Frustrating spins 1/2 on a 9-site fragment of the face-centred cubic lattice

All 9 sites have spin s = 1/2. H = Σ J Sᵢ·Sⱼ over 11 bonds:
J = 1 on 1–3, 2–3, 3–4, 5–9, 6–9, 8–9
J = −1 on 4–7, 6–7
J = x on 1–2, 4–6, 5–8
As x rises from 0, bound the first point x* at which the ground state's total spin changes.

Bounds are rounded outwards (lower ones down, upper ones up), and the intercepts and slopes of the states' lines are rounded up. Percentages come from the printed bounds.

Write H = A + xB. For x ≤ 0, Lieb–Mattis applies to the sublattices {1,2,4…8} and {3,9}, of spins 7×1/2 = 7/2 and 2×1/2 = 1, so S = 5/2. Let E be the lowest energy with S = 5/2, and F that of the other 4 sectors. Certified diagonalization (<0.1 s) gives, at x = 0:
S | multiplets | energy ≥ | slope ⟨B⟩ ≤
1/2 | 42 | −2.671 | 0.383
3/2 | 48 | −2.827 | 0.597
5/2 | 27 | −2.945 | 0.703
7/2 | 8 | −0.977 | 0.751
9/2 | 1 | 0.999 | 0.751

Split B into solvable pieces:
  S₁·S₂ ≥ −(1/2)×(1/2 + 1) = −0.75; likewise S₅·S₈
  S₄·S₆ ≥ −(1/2)×(1/2 + 1) = −0.75
So B ≥ −2×0.75 − 0.75 = −2.25. By Weyl, F ≥ −2.827 − 2.25x while E's state at x = 0 gives E ≤ −2.944 + 0.703x, so x* ≥ 0.117/2.953 ≥ 0.0396.

E and F are concave, so they lie above their chords and below their states' lines ⟨A⟩ + x⟨B⟩. The spin holds while one of E's lines is under F's chords, and has changed once one of F's lines is under E's chords. A coarse scan first finds the spin changed at x = 1, so start there.
x = 1: E ≥ −2.272 with line −2.901 + 0.63x, and F ≥ −3.251 (S = 1/2) with line −1.599 − 1.649x.
  −2.944 + 0.703x minus F's chord is −0.117 at 0 and 1.01 at 1, so x* ≥ 1×0.117/1.127 ≥ 0.10.
  −1.599 − 1.649x minus E's chord is 1.346 at 0 and −0.976 at 1, so x* ≤ 1×1.346/2.322 ≤ 0.58.
x = 0.3: E ≥ −2.736 with line −2.942 + 0.689x, and F ≥ −2.665 (S = 3/2) with line −2.805 + 0.473x.
  [0, 0.3] is safe: at worst, at 0.3, −2.735 < −2.665.
  −2.942 + 0.689x minus F's chord is −0.0703 at 0.3 and 0.998 at 1, so x* ≥ 0.3 + 0.7×0.0703/1.0683 ≥ 0.34.
x = 0.5: E ≥ −2.6 with line −2.937 + 0.678x, and F ≥ −2.583 (S = 3/2) with line −2.75 + 0.337x.
  [0.3, 0.5] is safe: at worst, at 0.5, −2.598 < −2.583.
  −2.937 + 0.678x minus F's chord is −0.015 at 0.5 and 0.992 at 1, so x* ≥ 0.5 + 0.5×0.015/1.007 ≥ 0.507.
  −2.75 + 0.337x minus E's chord is 0.0185 at 0.5 and −0.141 at 1, so x* ≤ 0.5 + 0.5×0.0185/0.1595 ≤ 0.558.
x = 0.58: E ≥ −2.546 with line −2.934 + 0.672x, and F ≥ −2.592 (S = 3/2) with line −2.282 − 0.532x.
  −2.934 + 0.672x minus F's chord is −0.015 at 0.5 and 0.04776 at 0.58, so x* ≥ 0.5 + 0.08×0.015/0.06276 ≥ 0.519.
  −2.282 − 0.532x minus E's chord is 0.052 at 0.5 and −0.04456 at 0.58, so x* ≤ 0.5 + 0.08×0.052/0.09656 ≤ 0.544.
x = 0.53: E ≥ −2.579 with line −2.9366 + 0.6751x, and F ≥ −2.5727 (S = 3/2) with line −2.7385 + 0.313x.
  [0.5, 0.53] is safe: at worst, at 0.53, −2.578 < −2.573.
  −2.9366 + 0.6751x minus F's chord is −0.006097 at 0.53 and 0.046958 at 0.58, so x* ≥ 0.53 + 0.05×0.006097/0.053055 ≥ 0.5357.
  −2.282 − 0.532x minus E's chord is 0.01504 at 0.53 and −0.04456 at 0.58, so x* ≤ 0.53 + 0.05×0.01504/0.0596 ≤ 0.5427.
x = 0.545: E ≥ −2.5688 with line −2.9361 + 0.674x, and F ≥ −2.5728 (S = 3/2) with line −2.2888 − 0.5209x.
  −2.9361 + 0.674x minus F's chord is −0.00618 at 0.53 and 0.00403 at 0.545, so x* ≥ 0.53 + 0.015×0.00618/0.01021 ≥ 0.5390.
  −2.2888 − 0.5209x minus E's chord is 0.014123 at 0.53 and −0.0038905 at 0.545, so x* ≤ 0.53 + 0.015×0.014123/0.0180135 ≤ 0.5418.
x = 0.54: E ≥ −2.5722 with line −2.9363 + 0.6744x, and F ≥ −2.5702 (S = 3/2) with line −2.2897 − 0.5193x.
  [0.53, 0.54] is safe: at worst, at 0.54, −2.572 < −2.571.
  −2.9361 + 0.674x minus F's chord is −0.00194 at 0.54 and 0.00403 at 0.545, so x* ≥ 0.54 + 0.005×0.00194/0.00597 ≥ 0.5416.

So 0.5416 ≤ x* ≤ 0.5418. The width is 0.037% of the lower end, and Weyl's bound reached 7.3% of that end. To first order in x, S = 1/2 would cross at (−2.671 + 2.945)/(0.703 − 0.383) ≈ 0.856. Classical spins start to cant near 0.500. Further diagonalization finds a ground state with S = 3/2 at x = 0.543; S = 1/2 at x = 1, 1.5, 2, 3, 5 and 10.